Temple's bound for H₇⁶⁺ as a piece of the body-centred cubic lattice

Nuclei 1–7, each of charge 1, are fixed at (0,2,1), (1,1,0), (1,1,2), (2,0,1), (2,2,1), (2,2,3) and (3,3,2), in units of 4/√3. An electron in ℝ³, at distances r₁, …, r₇ from them, has H = −½Δ − 1/r₁ − … − 1/r₇ in atomic units. We enclose its ground energy E from a trial function's mean ⟨H⟩ and variance σ².

Bounds are rounded outwards (lower ones down, upper ones up), and gaps come from the printed numbers. Each basis's ⟨H⟩ and Eckart's numerator are rounded up, and ρ and Eckart's denominator down.

The point group Cs makes the sites within {1,4} equivalent. The distances, which the sums use unrounded, are
site | to 1 | to 2 | to 3 | to 4 | to 5 | to 6 | to 7 | others' charge/distance, summed | ⟨H⟩ in its 1s orbital
1 | 0 | 4 | 4 | 6.53 | 4.62 | 6.53 | 7.66 | 1.15 | −1.65
2 | 4 | 0 | 4.62 | 4 | 4 | 7.66 | 8 | 1.22 | −1.72
3 | 4 | 4.62 | 0 | 4 | 4 | 4 | 6.53 | 1.37 | −1.87
5 | 4.62 | 4 | 4 | 4.62 | 0 | 4.62 | 4 | 1.40 | −1.90
6 | 6.53 | 7.66 | 4 | 6.53 | 4.62 | 0 | 4 | 1.15 | −1.65
7 | 7.66 | 8 | 6.53 | 7.66 | 4 | 4 | 0 | 1.04 | −1.54

The ground state has no node, so the group leaves it unchanged, and all trial functions below are invariant too. If ρ is at most the next level of that symmetry, then ⟨(H−E)(H−ρ)⟩ ≥ 0, so E ≥ ⟨H⟩ − σ²/(ρ − ⟨H⟩) once ⟨H⟩ < ρ. Birman–Schwinger with N Sturmian shells on each of the 7 sites and a bounded tail certifies these floors under the first three such levels:
N | lowest | second | third | time
2 | −4.51 | −4.51 | −4.51 | 30 ms
4 | −2.46 | −2.44 | −2.44 | 50 ms
6 | −2.07 | −1.95 | −1.94 | 0.2 s
8 | −2.02 | −1.87 | −1.82 | 1.0 s
10 | −2.004 | −1.849 | −1.792 | 3.8 s
So take ρ = −1.85.

As a first trial function u, add up
2e^(−0.6rᵢ²) for i = 1,4;
2e^(−0.6r₂²);
2e^(−0.08r₃²) + 8e^(−0.6r₃²);
2e^(−0.08r₅²) + 10e^(−0.6r₅²);
e^(−0.6r₆²);
e^(−0.6r₇²).
With T = −½Δ and V = T − H, normalized u has ⟨T⟩ = 0.3165, ⟨V⟩ = 2.2167, ‖Tu‖² = 0.374, 2⟨Tu,Vu⟩ = 1.957 and ⟨V²⟩ = 5.494. So ⟨H⟩ is in [−1.9002, −1.9001] and σ² = ‖Hu‖² − ⟨H⟩² ≈ 0.374 − 1.957 + 5.494 − 3.611, from unrounded integrals, is at most 0.301, which gives E ≥ −1.9002 − 0.301/0.0501 ≥ −7.91.

Now give each site Gaussians with exponents 0.015×2.5ʲ, j = 0–31 for s, 1–10 for p, 1–6 for d and 2–4 for f, and keep their combinations of that symmetry; the interval integrals take 22 s. Temple uses the Ritz vector, and Lehmann's bound is Temple's maximized over the basis, which grows in j or in angular momentum, whichever gives the smaller σ². The split is the percentage of σ² within 0.15 of a site, from 0.15 to 1.5, and beyond 1.5 (uncertified).
basis | size | ⟨H⟩ | σ² ≤ | split | Temple | Lehmann | its gap/(−E)
s, j≤3 | 24 | −1.898 | 0.224 | 33/49/18 | −6.57 | −6.38 | 225%
sp, j≤3 | 63 | −1.947 | 0.174 | 40/51/9 | −3.75 | −3.47 | 76%
sp, j≤6 | 120 | −1.990 | 0.159 | 86/13/1 | −3.13 | −2.82 | 42%
sp, j≤10 | 196 | −1.992 | 0.0367 | 91/3/6 | −2.26 | −2.22 | 11%
sp, j≤15 | 226 | −1.9920 | 0.00663 | 53/14/33 | −2.039 | −2.033 | 2.1%
spd, j≤15 | 346 | −1.9935 | 0.00366 | 95/1/4 | −2.020 | −2.019 | 1.3%
spd, j≤20 | 376 | −1.99358 | 0.000566 | 65/9/26 | −1.9976 | −1.9972 | 0.18%
spd, j≤25 | 406 | −1.99358 | 0.000245 | 20/20/60 | −1.9953 | −1.9950 | 0.071%
spdf, j≤25 | 487 | −1.993641 | 5.18×10⁻⁵ | 70/8/22 | −1.99401 | −1.99398 | 0.017%
spdf, j≤31 | 523 | −1.993641 | 1.87×10⁻⁵ | 18/22/60 | −1.99378 | −1.99375 | 0.0055%
In the last row Temple's bound is 1.87×10⁻⁵/0.144 ≈ 0.00013 under ⟨H⟩, and beats the Sturmian floor −2.004.

Raising the top exponent from 13970 to 1.4×10⁶ divides σ² by 6.5 and lifts Temple's bound by 0.022, while the unrounded ⟨H⟩ moves by 9×10⁻⁹. A missing cusp costs variance in proportion to (charge × ψ)² at the site. The best ψ has |ψ| = 0.072 at {1,4}, |ψ| = 0.11 at {2}, |ψ| = 0.29 at {3}, |ψ| = 0.34 at {5}, |ψ| = 0.056 at {6} and |ψ| = 0.024 at {7}, which, counting every site, predicts shares of 5%, 5%, 37%, 51%, 1% and <1%; within 0.15 of the sites, the row spd, j≤15 has 5%, 5%, 37%, 51%, 1% and <1%.

Leaving out some of the 523 functions moves the two unrounded bounds as follows:
left out | ⟨H⟩ rises by | Lehmann falls by
j>10 | 8.8×10⁻⁶ | 0.20
exponents up to 0.0375 | 3.0×10⁻⁷ | 5.7×10⁻⁶
p | 0.0017 | 0.030
d | 0.00068 | 0.0081
f | 5.9×10⁻⁵ | 0.00095
those on {1,4} | 0.0025 | 0.011
those on {2} | 0.0026 | 0.0079
those on {3} | 0.015 | 0.015
those on {5} | 0.022 | 0.021
those on {6} | 0.00085 | 0.0034
those on {7} | 0.00017 | 0.00096

The second level's floor from N = 4, −2.44, is under E itself and can't serve as ρ. With ρ = −1.95 from N = 6, Temple's last gap would be 0.00043 in place of 0.00013. Lehmann's method with two levels under ρ = −1.8 gives E ≥ −1.99373. Its floor for the second level of this symmetry, with the second Ritz value, puts that level in [−1.83052, −1.82979], which is [0.16312, 0.16394] above E. By Eckart's inequality, at most (⟨H⟩ − E)/(ρ − E) ≤ 8.9×10⁻⁵/0.143 ≤ 0.00063 of the last Ritz vector's squared norm lies outside the true state. Altogether −1.99373 ≤ E ≤ −1.993641.